The scattering length of the potential e^(−r) + 4e^(−3r/2) in the s wave, bounded by its Born series

In the continuum in three dimensions, H = −∇² + g v(r) (ħ = 1, mass ½), with v(r) = e^(−r) + 4e^(−3r/2). At zero energy and ℓ = 0 the radial function R approaches 1 − a/r. How tightly do N Born terms confine a at g = 3 and g = −0.42, and what changes with v multiplied by e^(−r)?

Bounds are rounded outwards (lower ones down, upper ones up), as is the limit on the eigenvalues x, but coefficients in formulas go to the nearest. Percentages, except shares of μ, come from the printed numbers.

Expand r R = Σ(−g)ⁿfₙ from the free solution f₀ = r. Later orders are bounded and solve −fₙ₊₁″ = v fₙ with fₙ₊₁(0) = 0. Then a = m₀g − m₁g² + m₂g³ − …, with mₙ = fₙ₊₁(∞).

v f₀ = r e^(−r) + 4r e^(−3r/2)
f₁ = 118/27 − (2 + r)e^(−r) − (64/27 + 16r/9)e^(−3r/2)
m₀ = 118/27 ≈ 4.370370
v f₁ = 118e^(−r)/27 + 472e^(−3r/2)/27 − (2 + r)e^(−2r) − (280/27 + 52r/9)e^(−5r/2) − (256/27 + 64r/9)e^(−3r)
f₂ = 900419/121500 − 118e^(−r)/27 − 1888e^(−3r/2)/243 + (3/4 + r/4)e^(−2r) + (8096/3375 + 208r/225)e^(−5r/2) + (128/81 + 64r/81)e^(−3r)
m₁ = 900419/121500 ≈ 7.410856
m₂ ≈ 13.85239, m₃ ≈ 26.25622, m₄ ≈ 49.88857, m₅ ≈ 94.83501, m₆ ≈ 180.2912

These are moments of a positive measure μ on the eigenvalues x of the Birman–Schwinger kernel K = √v (−∇²)⁻¹ √v, and a = ∫ g dμ/(1 + gx). Here Tr K = 25/9 ≈ 2.7778 and Tr K² = 15337/4050 ≈ 3.7869, which exceeds each x², so 0 < x < 1/0.51. For g > −0.51, Jensen's inequality for dμ shows that (118g/27)/(1 + 900419g/531000) is below a for repulsion and above it for attraction. For x dμ it gives a ≤ 118g/27 − (900419g²/121500)/(1 + 1.86920g). For (1 − 0.51x)dμ, whose mean is (m₁ − 0.51m₂)/(m₀ − 0.51m₁) ≈ 0.585843, it gives a ≥ 0.842580g/(1 + 0.585843g) + 3.52779g/(1 + 100g/51). With m₀m₂ − m₁² ≈ 5.6193, m₀m₃ − m₁m₂ ≈ 12.091 and m₁m₃ − m₂² ≈ 2.6923, the two-point Gauss rule sharpens the first formula to (118g/27 + 1.99307g²)/(1 + 2.15175g + 0.479110g²). Decimals are shown rounded, while these formulas, the Born sums and the bounds use unrounded ones. The tables use such rules for N moments, fixing nodes at the ends of the range as needed (Radau, Lobatto), and gaps are relative to a as found by direct integration.

At g = 3 the series diverges, its radius being below m₀/m₁ ≈ 0.5897:
N | Born sum | lower | upper | gap
1 | 13.11 | 1.90 | 13.2 | 423%
2 | −53.59 | 2.15 | 3.42 | 47%
3 | 320.4 | 2.45 | 3.02 | 21%
4 | −1806 | 2.638 | 2.89 | 9.4%
5 | 10320 | 2.646 | 2.6830 | 1.4%
6 | −58820 | 2.67304 | 2.6812 | 0.31%
7 | 335500 | 2.67319 | 2.67398 | 0.030%
Direct integration (uncertified) gives 2.67386, so the upper bound has 86% of the slack at N = 4.

At g = −0.42 the sector has no bound state, since 0.42 < 0.51:
N | Born sum | lower | upper | gap
1 | −1.836 | −10.41 | −1.83 | 104%
2 | −3.143 | −9.25 | −6.37 | 35%
3 | −4.169 | −8.87 | −7.91 | 12%
4 | −4.986 | −8.60 | −8.208 | 4.8%
5 | −5.638 | −8.268 | −8.22061 | 0.58%
6 | −6.159 | −8.2239 | −8.221209 | 0.033%
7 | −6.574 | −8.221277 | −8.22122170 | 0.00067%
Direct integration (uncertified) gives −8.22122200, so the four-term sum misses by 39% and the Gauss rule by 0.16%.

With v multiplied by e^(−r):
v f₀ = r e^(−2r) + 4r e^(−5r/2)
f₁ = 381/500 − (1/4 + r/4)e^(−2r) − (64/125 + 16r/25)e^(−5r/2)
m₀ = 381/500 = 0.762
v f₁ = 381e^(−2r)/500 + 381e^(−5r/2)/125 − (1/4 + r/4)e^(−4r) − (189/125 + 41r/25)e^(−9r/2) − (256/125 + 64r/25)e^(−5r)
f₂ = 24564461/58320000 − 381e^(−2r)/2000 − 1524e^(−5r/2)/3125 + (3/128 + r/64)e^(−4r) + (10084/91125 + 164r/2025)e^(−9r/2) + (384/3125 + 64r/625)e^(−5r)
m₁ = 24564461/58320000 ≈ 0.4212013
m₂ ≈ 0.2546076, m₃ ≈ 0.1558691
Now Tr K = 89/100 = 0.89 and Tr K² = 638401/1620000 ≈ 0.39407, so 0 < x < 1/1.59. For g > −1.59, 0.128558g/(1 + 0.177432g) + 0.633442g/(1 + 100g/159) ≤ a ≤ 381g/500 − 0.421201g²/(1 + 0.604480g). At g = 3 that is 0.909 ≤ a ≤ 0.939, around the integrated 0.92340, a gap of 3.2% instead of 21%. The Gauss rule (381g/500 + 0.108106g²)/(1 + 0.694629g + 0.0498306g²) gives a ≥ 0.92259. Numerically, the largest x is 1/1.629 instead of 1/0.5260, and its share of μ 88% instead of 87%.